Do the charges −1, −0.95 and 3/2 bind at masses 1, 1/2 and 0.1?

In the 3D continuum (ħ = 1), three particles with masses 1, 1/2 and 0.1 and charges −1, −0.95 and 3/2 have
H = p₁²/2 + p₂² + 5p₃² + 0.95/r₁₂ − 3/(2r₁₃) − 1.425/r₂₃.
E is the bottom of the spectrum at zero total momentum.

Final and intermediate bounds are rounded outwards (lower ones down, upper ones up), with their coefficients rounded in the safe direction. Percentages come from the printed numbers.

1. The threshold. The atom 13 has reduced mass 1/11 and energy −9/88 and the atom 23 has reduced mass 1/12 and energy −0.084609375, so binding means E < −9/88 ≈ −0.10227. Far away, particle 2 feels −0.475/r, which guarantees some binding but not how much.

2. One exponential. Any state's mean energy bounds E from above. Put r₁₂ = x + y, r₁₃ = x + z, r₂₃ = y + z, with volume r₁₂r₁₃r₂₃ dx dy dz. For the weight exp(−αx − βy − γz), let Π = αβγ. In units of 1/Π³, the overlap (the integral of 1) is 2(α + β + γ)(αβ + αγ + βγ) − 4Π, and the integral of 1/r₁₂ is 2α²β² + (α + β + γ)Π. By parts, ψ = e^(−F) has ⟨p²⟩ = ⟨∇²F⟩/2. Between two exponentials with exponents a, b and a′, b′ at a particle, its p² gives (a + b)(a′ + b′) − (ab′ + a′b)(1 − cos θ), with θ the angle there, and the integral of 1 − cos θ₁ is 4α²(β + γ). Take ψ = exp(−r₁₂ − 4r₁₃ − 5r₂₃/2).
ψ² has (α, β, γ) = (10, 7, 13), Π = 910 and overlap 2·30·291 − 4·910 = 13820. 1/r₁₂ gives 2·70² + 27300 = 37100, 1/r₁₃ gives 2·130² + 27300 = 61100 and 1/r₂₃ gives 2·91² + 27300 = 43862.
Then p₁² gives 37100 + 4·61100 = 281500, p₂² gives 37100 + (5/2)·43862 = 146755 and p₃² gives 4·61100 + (5/2)·43862 = 354055. The kinetic energy is (1/2)·281500 + 146755 + 5·354055 = 2057780 and the net attraction is −0.95·37100 + (3/2)·61100 + 1.425·43862 = 118908.35.
Multiplying the exponents by λ gives ⟨H⟩ ≤ 148.899λ² − 8.60407λ. At λ ≈ 0.02889, E ≤ −8.60407²/(4·148.899) ≤ −0.12429. That is 21.5% below −9/88.

3. Two exponentials. Take ψ = φ + χ, with φ = exp(−r₁₂ − 3r₁₃ − 6r₂₃) and χ = exp(−2r₁₂ − 7r₁₃ − r₂₃).
φ² has (α, β, γ) = (8, 14, 18), Π = 2016 and overlap 2·40·508 − 4·2016 = 32576. 1/r₁₂ gives 2·112² + 80640 = 105728, 1/r₁₃ gives 2·144² + 80640 = 122112 and 1/r₂₃ gives 2·252² + 80640 = 207648.
Then p₁² gives 105728 + 3·122112 = 472064, p₂² gives 105728 + 6·207648 = 1351616 and p₃² gives 3·122112 + 6·207648 = 1612224. The kinetic energy is (1/2)·472064 + 1351616 + 5·1612224 = 9648768 and the net attraction is −0.95·105728 + (3/2)·122112 + 1.425·207648 = 378624.8.
φχ has (α, β, γ) = (13, 10, 17), Π = 2210 and overlap 2·40·521 − 4·2210 = 32840. 1/r₁₂ gives 2·130² + 88400 = 122200, 1/r₁₃ gives 2·221² + 88400 = 186082 and 1/r₂₃ gives 2·170² + 88400 = 146200. The three 1 − cos θ give 18252, 12000 and 26588.
Then p₁² gives 36·32840 − 13·18252 = 944964, p₂² gives 21·32840 − 13·12000 = 533640 and p₃² gives 72·32840 − 45·26588 = 1168020. The kinetic energy is (1/2)·944964 + 533640 + 5·1168020 = 6846222 and the net attraction is −0.95·122200 + (3/2)·186082 + 1.425·146200 = 371368.
χ² has (α, β, γ) = (18, 6, 16), Π = 1728 and overlap 2·40·492 − 4·1728 = 32448. 1/r₁₂ gives 2·108² + 69120 = 92448, 1/r₁₃ gives 2·288² + 69120 = 235008 and 1/r₂₃ gives 2·96² + 69120 = 87552.
Then p₁² gives 2·92448 + 7·235008 = 1829952, p₂² gives 2·92448 + 87552 = 272448 and p₃² gives 7·235008 + 87552 = 1732608. The kinetic energy is (1/2)·1829952 + 272448 + 5·1732608 = 9850464 and the net attraction is −0.95·92448 + (3/2)·235008 + 1.425·87552 = 389448.
Relative to φ², the other two have the weights 2·(1008/1105)³ ≈ 1.518185 and (7/6)³ = 343/216. The sums are about 133959.4 for the norm, 35684770 for the kinetic energy and 1560859 for the attraction.
Multiplying the exponents by λ gives ⟨H⟩ ≤ 266.385λ² − 11.6517λ. At λ ≈ 0.02187, E ≤ −11.6517²/(4·266.385) ≤ −0.12741.

Result: E ≤ −0.12741. The system is bound by at least 0.12741 − 9/88 ≥ 0.02513, or about 24.6% of the atom's binding energy. A large basis gives −0.13378 (uncertified), so the proof finds about 80% of the binding.
Step 3's state has ⟨1/r₁₂⟩ ≤ 0.0716, ⟨1/r₁₃⟩ ≈ 0.127 and ⟨1/r₂₃⟩ ≈ 0.0928. So it stays below −9/88 while the coefficient of 1/r₁₂ is under 0.95 + 0.02513/0.0716 ≥ 1.30.

Second case. Three particles with masses 1, 1/2 and 0.1 and charges −1, −1.1 and 3/2 have
H = p₁²/2 + p₂² + 5p₃² + 1.1/r₁₂ − 3/(2r₁₃) − 1.65/r₂₃.

1. The threshold. The atom 13 has reduced mass 1/11 and energy −9/88 and the atom 23 has reduced mass 1/12 and energy −0.1134375, so binding means E < −0.1134375. Far away, particle 1 feels −0.4/r, which guarantees some binding but not how much.

2. One exponential. Take ψ = exp(−r₁₂/2 − 2r₁₃ − 2r₂₃).
ψ² has (α, β, γ) = (5, 5, 8), Π = 200 and overlap 2·18·105 − 4·200 = 2980. 1/r₁₂ gives 2·25² + 3600 = 4850, 1/r₁₃ gives 2·40² + 3600 = 6800 and 1/r₂₃ gives 2·40² + 3600 = 6800.
Then p₁² gives (1/2)·4850 + 2·6800 = 16025, p₂² gives (1/2)·4850 + 2·6800 = 16025 and p₃² gives 2·6800 + 2·6800 = 27200. The kinetic energy is (1/2)·16025 + 16025 + 5·27200 = 320075/2 and the net attraction is −1.1·4850 + (3/2)·6800 + 1.65·6800 = 16085.
Multiplying the exponents by λ gives ⟨H⟩ ≤ 53.7039λ² − 5.39765λ. At λ ≈ 0.05025, E ≤ −5.39765²/(4·53.7039) ≤ −0.13562. That is 19.6% below −0.1134375.

3. Two exponentials. Take ψ = φ + 0.9χ, with φ = exp(−2r₁₂ − 3r₁₃ − 9r₂₃) and χ = exp(−2r₁₂ − 9r₁₃ − 3r₂₃).
φ² has (α, β, γ) = (10, 22, 24), Π = 5280 and overlap 2·56·988 − 4·5280 = 89536. 1/r₁₂ gives 2·220² + 295680 = 392480, 1/r₁₃ gives 2·240² + 295680 = 410880 and 1/r₂₃ gives 2·528² + 295680 = 853248.
Then p₁² gives 2·392480 + 3·410880 = 2017600, p₂² gives 2·392480 + 9·853248 = 8464192 and p₃² gives 3·410880 + 9·853248 = 8911872. The kinetic energy is (1/2)·2017600 + 8464192 + 5·8911872 = 54032352 and the net attraction is −1.1·392480 + (3/2)·410880 + 1.65·853248 = 1592451.2.
φχ has (α, β, γ) = (16, 16, 24), Π = 6144 and overlap 2·56·1024 − 4·6144 = 90112. 1/r₁₂ gives 2·256² + 344064 = 475136, 1/r₁₃ gives 2·384² + 344064 = 638976 and 1/r₂₃ gives 2·384² + 344064 = 638976. The three 1 − cos θ give 40960, 40960 and 73728.
Then p₁² gives 55·90112 − 24·40960 = 3973120, p₂² gives 55·90112 − 24·40960 = 3973120 and p₃² gives 144·90112 − 90·73728 = 6340608. The kinetic energy is (1/2)·3973120 + 3973120 + 5·6340608 = 37662720 and the net attraction is −1.1·475136 + (3/2)·638976 + 1.65·638976 = 1490124.8.
χ² has (α, β, γ) = (22, 10, 24), Π = 5280 and overlap 2·56·988 − 4·5280 = 89536. 1/r₁₂ gives 2·220² + 295680 = 392480, 1/r₁₃ gives 2·528² + 295680 = 853248 and 1/r₂₃ gives 2·240² + 295680 = 410880.
Then p₁² gives 2·392480 + 9·853248 = 8464192, p₂² gives 2·392480 + 3·410880 = 2017600 and p₃² gives 9·853248 + 3·410880 = 8911872. The kinetic energy is (1/2)·8464192 + 2017600 + 5·8911872 = 50809056 and the net attraction is −1.1·392480 + (3/2)·853248 + 1.65·410880 = 1526096.
Relative to φ², the other two have the weights 1.8·(55/64)³ ≈ 1.142406 and 0.81·1³ = 0.81. The sums are about 265005 for the norm, 138214000 for the kinetic energy and 4530920 for the attraction.
Multiplying the exponents by λ gives ⟨H⟩ ≤ 521.553λ² − 17.0974λ. At λ ≈ 0.01639, E ≤ −17.0974²/(4·521.553) ≤ −0.14012.

Result: E ≤ −0.14012. The system is bound by at least 0.14012 − 0.1134375 ≥ 0.02668, or about 23.5% of the atom's binding energy. A large basis gives −0.14773 (uncertified), so the proof finds about 78% of the binding.
Step 3's state has ⟨1/r₁₂⟩ ≤ 0.0776, ⟨1/r₁₃⟩ ≈ 0.113 and ⟨1/r₂₃⟩ ≈ 0.119. So it stays below −0.1134375 while the coefficient of 1/r₁₂ is under 1.1 + 0.02668/0.0776 ≥ 1.44.